Rydberg blockade on a 23-site patch of the kagome lattice, at detuning Δ = 0.5

23 atoms sit on a triangular grid of spacing 1 (dots are empty):
   .   .   1   .   .   .
 2   3   4   5   6   .   .
   .   7   .   8   .   .
 9  10  11  12  13  14  15
   .   .  16   .  17   .
 .   .  18  19  20  21  22
   .   .   .  23   .   .
A radius of 1.3 blockades 34 pairs. No such pair may be doubly excited. In units of half the Rabi frequency, H = −Σ σˣᵢ − Δk on the allowed configurations, where k counts excited atoms and Δ = 0.5. Bound the lowest energy E₀.

Bounds, including those on Hψ/ψ, ⟨k⟩ and the cliques' levels, are rounded outwards (lower ones down, upper ones up). Widths come from the printed bounds.

Keeping the blockade only inside the cliques {1}, {2}, {3,4,7}, {5,6,8}, {9,10}, {11,12,16}, {13,14,17}, {15}, {18}, {19,20,23}, {21,22} enlarges the space, which can only lower the energy. Each clique is then a superatom whose drive grows as √size, with lowest level −(0.5 + √(0.25 + 4×3))/2 = −2, −(0.5 + √(0.25 + 4×2))/2 > −1.687 and −(0.5 + √(0.25 + 4×1))/2 > −1.281, so E₀ ≥ −5×2 − 2×1.687 − 4×1.281 = −18.498.

Off-diagonal elements are ≤ 0, so E₀ ≥ min Hψ/ψ for any ψ > 0 (Barta). The N(k) configurations with k excitations leave at most F(k) atoms free to be excited. Take ψ = 0.81ᵏ. Then Hψ/ψ (last column) is lowest for an excited set that leaves the most free:
k | N | such a set | its free atoms | F | −k/0.81 − 0.5k − 0.81F ≥
0 | 1 | {} | {1…23} | 23 | −18.63
1 | 23 | {2} | {1,4…23} | 21 | −18.75
2 | 219 | {2,9} | {1,4…8,11…23} | 19 | −18.86
3 | 1129 | {2,9,15} | {1,4…8,11,12,13,16…23} | 17 | −18.98
4 | 3466 | {2,9,15,22} | {1,4…8,11,12,13,16…20,23} | 15 | −19.09
5 | 6576 | {1,2,6,7,9} | {12…23} | 12 | −18.4
6 | 7750 | {1,2,6,7,9,15} | {12,13,16…23} | 10 | −18.51
7 | 5555 | {1,2,6,7,9,15,22} | {12,13,16…20,23} | 8 | −18.63
8 | 2302 | {1,2,6,7,9,12,15,18} | {17,20,21,22,23} | 5 | −17.93
9 | 501 | {1,2,6,7,9,12,15,17,22} | {18,19,23} | 3 | −18.05
10 | 47 | {1,2,6,7,9,12,15,17,18,22} | {23} | 1 | −18.16
11 | 1 | {1,2,6,7,9,12,15,17,18,22,23} | {} | 0 | −19.09
So this ψ gives E₀ ≥ −19.09. From above, ψ = 0.75ᵏ weights the rows by N×0.5625ᵏ ≈ 1, 12.9, 69.3, 201, 347, 370, 245, 99.0, 23.1, 2.82, 0.149, 0.00178. The unrounded weights give ⟨k⟩ ≥ 4.643, so E₀ ≤ −(0.5 + 2/0.75)⟨k⟩ ≤ −14.70.

Now let ψ be any function of k. Barta gives E₀ ≥ −18.5 if every ratio r(k) = ψ(k+1)/ψ(k) has F(k)r(k) ≤ 18.5 − 0.5k − k/r(k−1). Rounding each down:
  r(0) = 18.5/23 → 0.804
  r(1) = (18.5 − 0.5 − 1/0.804)/21 → 0.797
  r(2) = (18.5 − 1 − 2/0.797)/19 → 0.788
  r(3) = (18.5 − 1.5 − 3/0.788)/17 → 0.776
  r(4) = (18.5 − 2 − 4/0.776)/15 → 0.756
  r(5) = (18.5 − 2.5 − 5/0.756)/12 → 0.782
  r(6) = (18.5 − 3 − 6/0.782)/10 → 0.782
  r(7) = (18.5 − 3.5 − 7/0.782)/8 → 0.756
  r(8) = (18.5 − 4 − 8/0.756)/5 → 0.783
  r(9) = (18.5 − 4.5 − 9/0.783)/3 → 0.835
  r(10) = (18.5 − 5 − 10/0.835)/1 → 1.523
and finally 18.5 − 5.5 − 11/1.523 ≈ 5.8 ≥ 0. This is a tridiagonal eigenproblem with squared off-diagonals (k+1)F(k) = 23, 42, 57, 68, 75, 72, 70, 64, 45, 30, 11. Rayleigh's upper bound replaces F(k) by its mean (k+1)N(k+1)/N(k), giving 23, 2²×219/23 ≈ 38.1, 3²×1129/219 ≈ 46.4, 4²×3466/1129 ≈ 49.1, 5²×6576/3466 ≈ 47.4, 6²×7750/6576 ≈ 42.4, 7²×5555/7750 ≈ 35.1, 8²×2302/5555 ≈ 26.5, 9²×501/2302 ≈ 17.6, 10²×47/501 ≈ 9.38, 11²×1/47 ≈ 2.57.

Or each excited atom brings its own factor:
atoms | neighbours | factor | true occupation ≈
2, 22 | 2: {3} | 1.01 | 0.49
9, 15 | 9: {10} | 1.08 | 0.52
1, 23 | 1: {4,5} | 0.95 | 0.43
6, 18 | 6: {5,8} | 0.99 | 0.45
3, 21 | 3: {2,4,7} | 0.61 | 0.09
10, 14 | 10: {7,9,11} | 0.5 | 0.07
4, 20 | 4: {1,3,5,7} | 0.59 | 0.08
5, 19 | 5: {1,4,6,8} | 0.39 | 0.04
7, 17 | 7: {3,4,10,11} | 0.82 | 0.24
8, 16 | 8: {5,6,12,13} | 0.53 | 0.07
11, 13 | 11: {7,10,12,16} | 0.69 | 0.15
12 | 12: {8,11,13,16} | 0.8 | 0.21
Of the 27,570 configurations, none is worse than the first of these three:
  {1,3,8,10,14,16,21,23} excited, none free: −4 − 2/0.95 − 2/0.61 − 2/0.53 − 2/0.5 ≥ −17.158
  {1,3,8,9,11,14,19,21} excited, none free: −4 − 1/0.95 − 2/0.61 − 1/0.53 − 1/1.08 − 1/0.69 − 1/0.5 − 1/0.39 ≥ −17.158
  {3,5,9,11,13,15,19,21} excited, none free: −4 − 2/0.61 − 2/0.39 − 2/1.08 − 2/0.69 ≥ −17.158
So E₀ ≥ −17.158, against −19.09 with one factor.

Barta's and Rayleigh's bounds, each optimized separately, with parameters counted after symmetry and widths relative to the 9.9425 that driving provably gains below −5.5:
  ψ(k), from the two tridiagonal eigenvalues (11 parameters): [−18.4909, −14.7383], 38%
  a factor per excited atom (12 parameters, 0.2 s): [−17.1364, −15.3923], 18%
  × a function of k (22 parameters, 0.3 s): [−16.6123, −15.3982], 12%
  × a factor per free atom (30 parameters, 0.7 s): [−15.6769, −15.4395], 2.4%
  × pair factors at distance 2 in the blockade graph (49 parameters, 4 s): [−15.6152, −15.4400], 1.8%
  eigenvector (all 27,570 configurations): [−15.4426, −15.4425]

Elsewhere ψ(k) gives [−5.17, −4.79] at Δ = −4, [−15.71, −12.57] at Δ = 0, [−29.11, −24.55] at Δ = 2 and [−220.56, −220.12] at Δ = 20. For large Δ the ends approach −11Δ − 11/Δ and −11Δ − 2.57/Δ.